Barta's bound for the Heisenberg model on a 14-site fragment of the honeycomb lattice

For 14 spins 1/2, H = Σ Sᵢ·Sⱼ over 16 bonds: 1–2, 1–4, 2–5, 3–4, 3–7, 4–8, 5–9, 6–7, 7–10, 8–9, 8–11, 9–12, 10–11, 11–13, 12–14, 13–14. Bound the lowest energy E with total Sᶻ = 1, and the step from E to the lowest energy with Sᶻ = 2.

Bounds are rounded outwards (lower ones down, upper ones up) unless marked “about”. Errors and the step's range come from the printed bounds.

Rotating the sublattice {2,4,7,9,11,14} by π about z (Marshall) makes every exchange element −1/2, so E ≥ min Hψ/ψ for any ψ > 0 on the 3003 configurations with 6 spins down. By Lieb–Mattis the ground state has spin (8 − 6)/2 = 1, so E is its energy. If a counts antiparallel bonds, ψ = 1 has Hψ/ψ = 4 − a. As a is at most 16 and averages 16×2×6×8/(14×13) = 768/91, −12 ≤ E ≤ −4.439.

Take ψ = tᵃ with t = 1.36. Exchanging an antiparallel bond's spins adds −½t^(the change in a) to the diagonal energy. The worst configuration at each a:
a | configurations | down spins of the worst | Hψ/ψ
16 | 1 | {2,4,7,9,11,14} | −4 − ½(5t⁻² + 8t⁻³ + 3t⁻⁴) ≥ −7.381
14 | 6 | {2,4,7,9,11,12} | −3 − ½(t² + 2t⁻¹ + 4t⁻² + 5t⁻³ + 2t⁻⁴) ≥ −7.028
13 | 36 | {2,4,7,9,10,14} | −2.5 − ½(t³ + 2 + t⁻¹ + 5t⁻² + 4t⁻³) ≥ −7.273
12 | 111 | {2,4,7,8,11,14} | −2 − ½(t⁴ + 2 + 4t⁻¹ + 3t⁻² + 2t⁻³) ≥ −7.390
11 | 264 | {2,3,7,8,9,14} | −1.5 − ½(t² + 2t + 4 + 2t⁻¹ + 2t⁻²) ≥ −7.061
10 | 462 | {2,4,6,8,11,14} | −1 − ½(t⁴ + t² + 2t + 2 + 2t⁻¹ + 2t⁻²) ≥ −7.272
9 | 600 | {2,3,4,8,11,14} | −0.5 − ½(t⁴ + t³ + 2t + 2 + t⁻¹ + 2t⁻²) ≥ −6.737
8 | 570 | {2,4,6,8,11,13} | −½(t⁴ + t³ + 2t² + t + 1 + t⁻¹ + t⁻²) ≥ −6.636
7 | 464 | {1,2,7,10,12,14} | 0.5 − ½(3t³ + 2t² + t + 1) ≥ −6.303
6 | 316 | {1,4,6,8,9,12} | 1 − ½(t⁴ + 2t³ + 3t²) ≥ −6.001
5 | 132 | {1,2,4,8,10,11} | 1.5 − ½(t⁴ + 3t³ + t²) ≥ −4.909
4 | 33 | {3,4,7,8,10,11} | 2 − ½(t⁴ + 2t³ + t²) ≥ −3.151
3 | 8 | {1,2,4,5,8,9} | 2.5 − ½(t⁴ + 2t³) ≥ −1.726
So E ≥ −7.390. Raising t worsens the row a = 12, and lowering it a = 16. Numerically, those values of a hold 15% and 17% of the true state's weight.

For comparison, H is the sum of the stars of 2 and 3 bonds around {2,4,7,9,11,14}, with the minima −(2 + 2)/4 and −(3 + 2)/4, so E ≥ −2×1 − 4×1.25 = −7.

The eigenvector certifies −6.47264 ≤ E ≤ −6.47263. Barta's and Rayleigh's bounds, each optimized, with parameters counted after symmetry and errors relative to that upper end:
  tᵃ (1 parameter): −7.388 (14%) and −6.125 (5.4%)
  a factor per bond and site (17 parameters): −6.918 (6.9%) and −6.253 (3.4%)
  + pairs at distance 2 (30 parameters, 0.2 s): −6.819 (5.4%) and −6.376 (1.5%)
  + all pairs (50 parameters, 0.3 s): −6.700 (3.5%) and −6.415 (0.89%)
Rayleigh's best t is about 1.604, and at its unrounded value Barta's bound is about −10.3.

With 5 spins down, such functions give [−5.96, −5.68]. So by them alone the step lies between −5.96 + 6.415 = 0.455 and −5.68 + 6.7 = 1.02. That sector's eigenvector certifies [−5.70701, −5.70700], and the two eigenvectors narrow the difference to [0.76562, 0.76564].